The one-dimensional soft-Coulomb model of [H–Li–H]⁺

Four electrons on a continuous line repel by w(r) = 1/√(r² + 1), in atomic units. Fixed nuclei of charges 1, 3 and 1 at x = −1.75, −0.25 and 1.75 attract each with v(x) = −1/√((x + 1.75)² + 1) − 3/√((x + 0.25)² + 1) − 1/√((x − 1.75)² + 1). E is the lowest singlet, and E′ the lowest triplet. Nuclear repulsion is not included.

Bounds, including those on v and orbital energies, are rounded outwards (lower ones down, upper ones up). Gaps come from the printed numbers.

Cutting the line at ±12 with Neumann conditions can only lower E, and v ≥ −0.425 outside. With one, two, three or four electrons out there, their repulsion dropped and the rest bounded as below, the energy is at least −7.472 − 0.425 = −7.897, −6.041 − 2 × 0.425 = −6.891, −3.401 − 3 × 0.425 = −4.676 or −4 × 0.425 = −1.700. So a lower bound for |x| < 12 holds on the whole line, up to −7.897.

At the nuclei, v(−1.75) = −1 − 3/√3.25 − 1/√13.25 = −2.939, v(−0.25) = −1/√3.25 − 3 − 1/√5 = −4.002 and v(1.75) = −1/√13.25 − 3/√5 − 1 = −2.616. Inside the cuts, orbitals 1 to 5 have energies of at least −3.401, −2.508, −1.926, −1.407, −1.052. Dropping w gives E ≥ −2 × 3.401 − 2 × 2.508 = −11.818.

A preliminary trial state gives E ≤ −8.37. Bazley's inequality w ≥ P[P(w + c)⁻¹P]⁻¹P − c holds for any projection P and shift c > 0. If P keeps the orbital products with energy under the cutoff −8.37 + 6c, all others stay at or above −8.37, and a finite matrix gives the bound. Projected singly, the pairs in the orbitals (1,1,2,2), even or odd under exchange, would trade means for harmonic means:
pair | number | ⟨w⟩ | 1/⟨1/(w + 0.1)⟩ − 0.1
(1,1) even | 1 | 0.782 | 0.733
(1,2) odd | 3 | 0.625 − 0.099 ≈ 0.526 | 0.484
(1,2) even | 1 | 0.625 + 0.099 ≈ 0.724 | 0.661
(2,2) even | 1 | 0.597 | 0.496
First order is about −11.818 + 0.782 + 3 × 0.526 + 0.724 + 0.597 ≈ −8.137. The cutoff −7.77 keeps 118 singlets and gives −8.387. The best trial state's main configurations in the first eight orbitals have these uncertified weights.
orbitals | energy | in that matrix's lowest state | in the best trial state
(1,1,2,2) | −2 × 3.401 − 2 × 2.508 = −11.818 | 0.7755 | 0.7703
(1,1,2,4) | −2 × 3.401 − 2.508 − 1.407 = −10.717 | 0.1478 | 0.1503
(1,2,2,3) | −3.401 − 2 × 2.508 − 1.926 = −10.343 | 0.0347 | 0.0361
(1,1,3,3) | −2 × 3.401 − 2 × 1.926 = −10.654 | 0.0261 | 0.0262
(1,1,2,3) | −2 × 3.401 − 2.508 − 1.926 = −11.236 | 0.0098 | 0.0099
(1,1,4,4) | −2 × 3.401 − 2 × 1.407 = −9.616 | 0.0023 | 0.0024
(1,1,3,5) | −2 × 3.401 − 1.926 − 1.052 = −9.780 | 0.0010 | 0.0010
all others | – | 0.0028 | 0.0038

Rayleigh–Ritz with walls at ±12 gives upper bounds, and gaps are relative to w's effect, 3.44.
c | cutoff | Neumann states | lower | upper | gap | time
0.1 | −7.77 | 118 | −8.387 | −8.372 | 0.44% | 0.24 s
0.3 | −6.57 | 354 | −8.3785 | −8.3735 | 0.15% | 0.48 s
0.5 | −5.37 | 862 | −8.3761 | −8.3738 | 0.067% | 1.2 s
So −8.3761 ≤ E ≤ −8.3738. Removing electrons in turn (the least spin is lowest, by Lieb–Mattis) leaves [H–Li–H]²⁺ in [−7.47024, −7.46958], costing 0.90356 to 0.90652, then [H–Li–H]³⁺ in [−6.04002, −6.04000], costing 1.42956 to 1.43024, then [H–Li–H]⁴⁺ in [−3.40065, −3.40064], costing 2.63935 to 2.63938.

The same method encloses the other state.
state | bound without w (inside the cuts) | main orbitals and weight | lower | upper | minus E
lowest triplet | −11.236 | (1,1,2,3), 77% | −8.1367 | −8.1343 | [0.2371, 0.2418]

Moving the three nuclei gives:
spacings | nuclear repulsion | that plus E | E′ − E
0.5, 1 | 3w(0.5) + 3w(1) + w(1.5) = 5.3593 | [−3.9726, −3.9693] | [0.3509, 0.3613]
1, 1.5 | 3w(1) + 3w(1.5) + w(2.5) = 4.1568 | [−4.7298, −4.7236] | [0.3198, 0.3323]
1.5, 2 | 3w(1.5) + 3w(2) + w(3.5) = 3.28046 | [−5.0957, −5.0933] | [0.2371, 0.2418]
2, 2.5 | 3w(2) + 3w(2.5) + w(4.5) = 2.6727 | [−5.2249, −5.2205] | [0.1328, 0.1421]
3, 3.5 | 3w(3) + 3w(3.5) + w(6.5) = 1.9249 | [−5.2645, −5.2573] | [0.0136, 0.0280]
The total falls at each step outwards.